An off-centre donor in a parabolic well and a perpendicular magnetic field

The confinement has ω_z = 0.5, and B = 1 lies along z. In effective atomic units and without spin, H = ½(p + A)² + 0.125(z − 1)² − 1/r, with A = (−½y, ½x, 0). Enclose E, the lowest level with L_z = m = −3, in the 3D continuum.

Bounds, including intermediate ones, are rounded outwards (lower ones down, upper ones up), and each ε up to which W ≥ 0 is proved is rounded down. Gaps and percentages come from the printed numbers.

In this sector H = H₀ − 1/r with H₀ = ½p² + 0.125ρ² + 0.125z² − 0.25z − 1.375, where ρ² = x² + y². Its transverse frequency is 0.5. Its spectrum in the sector starts at E₀ = 4·0.5 + 0.5·0.5 − 1.5 = 0.75.

Dropping the harmonic terms leaves the Coulomb level n = 4, so E ≥ −1/32 − 1.5. By the diamagnetic inequality, 0.4(p + A)² − 1/r ≥ −0.5/0.8. The rest of H is at least 0.2118, so E ≥ −0.4132. The tangent 0.125ρ² ≥ 1.4385 − 4.13875/ρ² turns |m| = 3 into 0.85 and n into 1.85, so dropping the well in z, E ≥ −0.2076. Giving 0.075p² to the attraction puts its level n = 4 at −0.03125/0.15. Then H₀ − 0.075p² starts at 2.25·√0.85 − 1.5 ≥ 0.5743. Together, E ≥ 0.3659. From above, the trial function r³ e^(−λr) with nℓ = 4f has ⟨H⟩ = 0.5λ² − 0.25λ − 1.375 + 2.8125/λ², and λ = 1.6 gives E ≤ 0.6037.

To prove E ≥ ε, show that H − ε has no negative eigenvalue. For a share t of the kinetic energy, write H − ε = [t(p² + λ²)/2 − 1/r] + W. The bracket is diagonal in the Sturmians, which are Coulomb functions with the common exponent λ and ⟨1/r⟩ = 1. Its entries are tλn − 1, with n = radial nodes + ℓ + 1, so only the first few are negative. If W ≥ 0, then W ≥ WP(PWP)⁻¹PW for any projector P (Aronszajn), and with P on a few Sturmians that leaves a finite matrix. For one function φ, with w = ⟨s, Wφ⟩ on each Sturmian s, the determinant changes sign, so that one negative eigenvalue is lifted, if ⟨φ, Wφ⟩ + Σw²/(tλn − 1) < 0. Sturmians left out of a table have w = 0.

Take t = 0.13, λ = 1.8 and ε = 0.388. Then H₀ − 0.065p² starts at 2.25·√0.87 − 1.5 ≥ 0.59866. That is at least ε + tλ²/2 = 0.5986, so W ≥ 0. For the single Sturmian φ with nℓ = 4f,
  Wφ = [6.264/r − 3.383 + 0.125ρ² + 0.125z² − 0.25z]φ.
The table has each operator's element between s and φ at λ = 1. By scaling, w is their sum with the weights −3.383/1.8 ≈ −1.87944, 0.125/1.8³ ≈ 0.0214335, 0.125/1.8³ ≈ 0.0214335 and −0.25/1.8² ≈ −0.0771605, plus 6.264 for s = φ.
s (nℓ) | overlap | ρ² | z² | z | w | tλn − 1 | w²/(tλn − 1)
4f | 4 | 80 | 10 | 0 | 0.6753 | −0.064 | −7.125
5f | −√2 | −60√2 | −15√2/2 | 0 | 0.6119 | 0.17 | 2.202
5g | 0 | 0 | 0 | 5√2 | −0.5456 | 0.17 | 1.751
6f | 0 | 40 | 5 | 0 | 0.9645 | 0.404 | 2.303
6g | 0 | 0 | 0 | −√5 | 0.1725 | 0.404 | 0.07365
6h | 0 | −8√5 | 8√5 | 0 | 0 | 0.404 | 0
7f | 0 | −4√30/3 | −√30/6 | 0 | −0.1761 | 0.638 | 0.04861
7h | 0 | 4√15/3 | −4√15/3 | 0 | 0 | 0.638 | 0
The last column and ⟨φ, Wφ⟩ = 0.6753 add up to −0.071 < 0. That lifts the bracket's only negative entry, so E ≥ 0.388.

Now P takes all Sturmians with n ≤ N. The upper bound is Rayleigh–Ritz's in the same shells, with its own λ, and both are checked in interval arithmetic.
N | functions | λ | t | lower | upper | gap/binding | seconds, given λ
4 | 1 | 1.8 | 0.13 | 0.388 | 0.61 | 0.63 | 0.03
5 | 3 | 2.3 | 0.0944 | 0.3911 | 0.465 | 0.21 | 0.02
6 | 6 | 2.7 | 0.0745 | 0.3928 | 0.420 | 0.077 | 0.03
8 | 15 | 2 | 0.1125 | 0.39466 | 0.3981 | 0.0097 | 0.04
10 | 28 | 2.5 | 0.08307 | 0.394889 | 0.39510 | 5.9e-4 | 0.05
13 | 55 | 4 | 0.03886 | 0.394883 | 0.3949256 | 1.2e-4 | 0.1
17 | 105 | 3 | 0.062 | 0.39492274 | 0.39492297 | 6.5e-7 | 0.07
λ and t are only roughly tuned in each row, so a row can do worse than an earlier bound. The binding energy obeys 0.35507703 ≤ E₀ − E ≤ 0.35507726, and relative gaps use its lower end. The earlier lower bounds fall short of the best upper one by 542% (free atom), 228% (diamagnetic inequality), 170% (tangent), 8.2% (shared kinetic energy) and 1.9% (one-function projection). For a host like InP (mass 0.08, permittivity 12.5) the energy unit is 13.9 meV, so this level lies about 4.94 meV below E₀ at 9.63 T.

Keeping only the lowest angular momenta, at N = 13 and the same λ, with t searched afresh:
max ℓ | its weight in ψ at N = 17 (uncertified) | lower | upper
3 | 0.8217 | 0.29 | 0.51
4 | 0.1625 | 0.371 | 0.410
5 | 0.0149 | 0.39478 | 0.3962
6 | 8.6e-4 | 0.394877 | 0.394997
7 | 3.6e-5 | 0.394883 | 0.3949285

At N = 13 and λ = 4, a small t leaves more Sturmians with tλn < 1, and a large t makes W ≥ 0 fail sooner:
t | 1/(tλ) | W ≥ 0 is proved up to ε = | lower
0.004 | 62.5 | 0.7134 | none found
0.01 | 25.0 | 0.6587 | none found
0.02 | 12.5 | 0.5673 | 0.3913
0.03886 | 6.43 | 0.3949 | 0.394883
0.077 | 3.25 | 0.0456 | 0.045

The best Ritz function's moments (uncertified), with the first trial's in brackets, are ⟨1/r⟩ ≈ 0.365 (0.400), ⟨ρ²⟩ ≈ 7.42 (7.81), ⟨z²⟩ ≈ 1.68 (0.977) and ⟨z⟩ ≈ 0.860 (0).

Other levels, bounded the same way:
sector | level | lower | upper | level − E ≥ | ≤
m = 0 | 1 | −0.16646 | −0.16644 | −0.56139 | −0.56136
m = −1 | 1 | 0.22259 | 0.22260 | −0.17234 | −0.17232
m = −2 | 1 | 0.33509 | 0.33510 | −0.05984 | −0.05982

Varying a factor on the confining frequencies:
factor | E₀ | binding at least | at most
0.3 | 0.575 | 0.33854 | 0.33856
0.7 | 0.675 | 0.35123 | 0.35124
1 | 0.75 | 0.35507 | 0.35508
1.4 | 0.85 | 0.35790 | 0.35791